A moment hierarchy for spins 1 on a trivalent cage of 2 quadrilaterals, 8 pentagons and 4 hexagons

All 24 sites have spin s = 1. H = Σ J Sᵢ·Sⱼ over 36 bonds:
J = 1 on the path 1–2–…–24, 1–8, 1–11, 2–5, 3–12, 4–21, 6–20, 7–18, 9–16, 10–14, 13–22, 15–24, 17–24, 19–23
It has 2.8×10¹¹ states and 8 site symmetries. Enclose its ground-state energy E₀.

Bounds are rounded outwards (lower ones down, upper ones up). Gaps and percentages come from the printed bounds.

Luttinger–Tisza. As a matrix, J + diag(μ) ⪰ 0 for μ = 2.31 on {1,6,9,12,14,18,21,23}, 2.88 on {2,3,4,5,15,16,17,24}, 2.72 on {7,8,13,22} and 2.03 on {10,11,19,20}. Then H + ½Σ μSᵢ² is a sum of squares, and E₀ ≥ −½Σ μ s(s+1) = −½(8×2.31×2 + 8×2.88×2 + 4×2.72×2 + 4×2.03×2) ≥ −60.520. With s² instead, unentangled states have ⟨H⟩ ≥ −30.260.

Or split H into solvable pieces and their symmetry images, and add up the minima. S(A) sums the spins on the sites A:
  0.5 S₁·S(2,8,11) ≥ −0.5×1×(3 + 1) = −2 [8 images]
  0.5 S₂·S(1,3,5) ≥ −0.5×1×(3 + 1) = −2 [8 images]
  0.5 S₇·S(6,8,18) ≥ −0.5×1×(3 + 1) = −2; likewise S₈·S(1,7,9), S₁₃·S(12,14,22) and S₂₂·S(13,21,23)
  0.5 S₁₀·S(9,11,14) ≥ −0.5×1×(3 + 1) = −2; likewise S₁₁·S(1,10,12), S₁₉·S(18,20,23) and S₂₀·S(6,19,21)
Pairs in several pieces get their full J: 2×0.5 = 1 on 1–2, 1–8, 1–11, 2–3, 2–5, 7–8, 10–11 (and pairs equivalent by symmetry). So E₀ ≥ −8×2 − 8×2 − 4×2 − 4×2 = −48. Luttinger–Tisza's optimum would make 0.5 S₂·S(1,3,5) ≈ −2.87, below its minimum.

Singlets on 1–11, 2–5, 3–12, 4–21, 6–20, 7–18, 8–9, 10–14, 13–22, 15–24, 16–17, 19–23 give E₀ ≤ −12×2 = −24.

Matrix-product states of spin 0 keeping 10, 30, 100 and 300 multiplets (43 s) certify E₀ ≤ −37.739, −38.827, −39.412 and −39.504. From below, minimize ⟨H⟩ over moments that obey ⟨O†O⟩ ≥ 0 for O in a growing span of operators, and two commutator conditions that any ground state meets. Quadratics are Sᵢ·Sⱼ, Sᵢ×Sⱼ and the symmetric traceless tensors SᵢᵃSⱼᵇ (also with i = j). Gaps are relative to the best trial energy, −39.504:
  the identity and the 24 spins, which is Luttinger–Tisza with the best μ (46 moments, <0.1 s): E₀ ≥ −60.412, gap 53%
  + quadratics on the 36 bonds (463 moments, 0.3 s): E₀ ≥ −42.256, gap 7.0%
  + quadratics on 104 pairs within distance 2 (2084 moments, 6 s): E₀ ≥ −41.893, gap 6.0%
  + ⟨[H, Sᵢ·Sⱼ×Sₖ]⟩ = 0 on connected sites (2084 moments, 7 s): E₀ ≥ −41.880, gap 6.0%
  + ⟨[O†, [H, O]]⟩ ≥ 0 on bonds (2084 moments, 9 s): E₀ ≥ −41.833, gap 5.9%
So −1.7431 ≤ E₀/24 ≤ −1.6460. Entanglement gains at least −30.26 + 39.504 = 9.244, and the enclosure's width, 2.329, is 25% of that.

The quadratics gain 18.519 in reaching −41.893. That bound falls to −43.163 (7% of the gain lost) without Sᵢ·Sⱼ, falls to −51.569 (52% of the gain lost) without Sᵢ×Sⱼ and falls to −41.904 (under 1% of the gain lost) without the tensors.

Uncertified mean ⟨Sᵢ·Sⱼ⟩ in the last relaxation (trial state in brackets), for 60 of the 276 pairs:
  distance 1: −1.187 (−1.175) on 8 pairs like 1–2, −1.177 (−1.114) on 8 pairs like 1–8, −0.998 (−0.787) on 8 pairs like 1–11, −1.184 (−1.175) on 4 pairs like 2–3, −1.295 (−1.260) on 4 pairs like 2–5, −1.257 (−1.245) on 2 pairs like 7–8, −1.252 (−1.332) on 2 pairs like 10–11
  distance 2: 0.490 (0.602) on 8 pairs like 1–3
  distance 3: −0.531 (−0.618) on 8 pairs like 1–4
  distance 4: 0.532 (0.618) on 8 pairs like 1–15
The pieces' gap of 22% arises as the trial state's unrounded correlations give 0.5 S₁·S(2,8,11) ≈ −1.54 against −2, 0.5 S₂·S(1,3,5) ≈ −1.80 against −2, 0.5 S₇·S(6,8,18) ≈ −1.74 against −2 and 0.5 S₁₀·S(9,11,14) ≈ −1.45 against −2.

With ⟨H⟩ at most the trial energy, quadratics and commutators certify that in any ground state ⟨Sᵢ·Sⱼ⟩, averaged over the 8 pairs like 1–11, is in [−1.455, −0.266], out of [−2, 1]. Likewise S(S+1) ≤ 24.3, so the total spin is at most 4.